Casimir bounds for spins 1 and 5/2 on a centred cuboctahedron

Sites 1…12 have spin s = 1; site 13 has spin s = 5/2. H = Σ J Sᵢ·Sⱼ over 36 bonds:
J = 1 on the path 1–2–…–12, 1–3, 1–6, 1–7, 2–8, 2–9, 3–5, 4–9, 4–10, 5–11, 6–11, 7–12, 8–12, 10–12
J = −1 on 1–13, 2–13, 3–13, 4–13, 5–13, 6–13, 7–13, 8–13, 9–13, 10–13, 11–13, 12–13
Bound E₀, the lowest of its 3,188,646 energies, by splitting H into solvable pieces.

Bounds are rounded outwards (lower ones down, upper ones up). Gaps, the slack and its shares come from the printed numbers.

If H is a sum of pieces, E₀ is at least the sum of their lowest eigenvalues. S(A) sums the spins on the sites A, so S(A)² = Σ s(s+1) + 2Σ Sᵢ·Sⱼ. Two such spins of sizes a and b, coupled to c (written a ⊗ b → c), have S(A)·S(B) = [c(c+1) − a(a+1) − b(b+1)]/2. Images are under the 48 symmetries generated by (1 2)(4 5)(6 9)(7 8)(10 11), (2 3)(4 9)(5 8)(6 7)(11 12) and (1 6 11 10 9 2)(3 7 5 12 4 8).

Minimizing each bond, E₀ ≥ −24×1×(1 + 1) − 12×1×(5/2) = −78. That would need S₁·S(2,3,6,7) = −4×2 = −8, below its minimum −5.

A star is a site with some of its neighbours. A linear program shares the couplings among stars:
  0.5 S₁·S(2,3,6,7) ≥ −0.5×1×(4 + 1) = −2.5 [12 images]
  −S₁·S₁₃ ≥ −1×(5/2) = −2.5 [12 images]
Pairs in several pieces get their full J: 2×0.5 = 1 on 1–2 (and pairs equivalent by symmetry). So E₀ ≥ −12×2.5 − 12×2.5 = −60. No weights do better: ⟨Sᵢ·Sⱼ⟩ = −1.25 on 1–2; 2.5 on 1–13 (and images) obeys all such inequalities at this energy. But it makes S(1,2,3)² = 6 + 2×(−3×1.25) = −1.5, below its minimum 0.

Adding triangles and tetrahedra:
  0.5 S(1,2,3)² ≥ 0 [8 images]
  −S₁·S₁₃ ≥ −1×(5/2) = −2.5 [12 images]
Subtract the squares' s(s+1) terms, 12×2 = 24. So E₀ ≥ −12×2.5 − 24 = −54. Bicliques such as S(1,13)·S(2,3,6,7) gain nothing.

S(A)², S(B)² and S(A)·S(B) commute, so mixed pieces are solvable too, bonded or not:
  −0.5 S₁₃·S(1,2,3) + 0.5 S(1,2,3)² is least at 5/2 ⊗ 1 → 7/2: −0.5×2.5 + 0.5×2 = −0.25 [8 images]
Pairs in several pieces get their full J: −2×0.5 = −1 on 1–13 (and pairs equivalent by symmetry). Subtract the squares' s(s+1) terms, 12×2 = 24. So E₀ ≥ −8×0.25 − 24 = −26.

Any state's mean energy bounds E₀ from above. A collinear state with 2, 5, 7, 10 down frustrates 1–3, 1–6, 2–13, 3–4, 4–9, 5–13, 6–11, 7–13, 8–9, 8–12, 10–13, 11–12 and gives −8×2.5 − 16×1 + 8×1 + 4×2.5 = −18. In a coupled state Sᵢ acts as gᵢS(A) (projection theorem), with g = 1 at first. Joining A to B adds the energy K times the product S(A)·S(B), where K = Σ J gᵢgⱼ over the bonds between them:
  Align S(1,8) to 2: g = 1/2.
  Align S(2,7) to 2: g = 1/2.
  Align S(3,6,9,12,13) to 13/2: g = 2/13 for s = 1 and 5/13 for s = 5/2, inner bonds −4×1×2.5 = −10.
  Align S(4,11) to 2: g = 1/2.
  Align S(5,10) to 2: g = 1/2.
  S(1,8) with S(2,7), 2 ⊗ 2 → 0: product (0 − 6 − 6)/2 = −6, K = 4×1×(1/2)×(1/2) = 1, energy −6.
  S(4,11) with S(5,10), 2 ⊗ 2 → 0: product (0 − 6 − 6)/2 = −6, K = 4×1×(1/2)×(1/2) = 1, energy −6.
So E₀ ≤ −10 − 2×6 = −22, with S = 13/2 carried by S(3,6,9,12,13).

method | certified E₀ | relative gap to −22.826
36 bonds | ≥ −78.000 | 242%
+ 4395 stars | ≥ −60.000 | 163%
+ 40 triangles and tetrahedra | ≥ −54.000 | 137%
+ 150 bicliques | ≥ −54.000 | 137%
8 pieces as above | ≥ −26.000 | 14%
SDP, ⟨O†O⟩ ≥ 0 for O linear in the spins (5 moments, <0.1 s) | ≥ −32.751 | 43%
SDP, O quadratic (101 moments, 0.2 s) | ≥ −23.671 | 3.7%
collinear | ≤ −18.000 | 21%
coupled | ≤ −22.000 | 3.6%
matrix-product state (80 multiplets kept, S = 13/2, 5 s) | ≤ −22.826 | 0

Uncertified ⟨Sᵢ·Sⱼ⟩, averaged over images, in the matrix-product state (coupled state in brackets): −0.53 (−0.50) on 1–2, 0.83 (0.83) on 1–13. The last split's slack, −22.826 + 26 = 3.174, divides among its pieces by how far their means in that state (from unrounded correlations) exceed their minima:
piece | mean | minimum | share with images
−0.5 S₁₃·S(1,2,3) + 0.5 S(1,2,3)² | 0.147 | −0.25 | 100%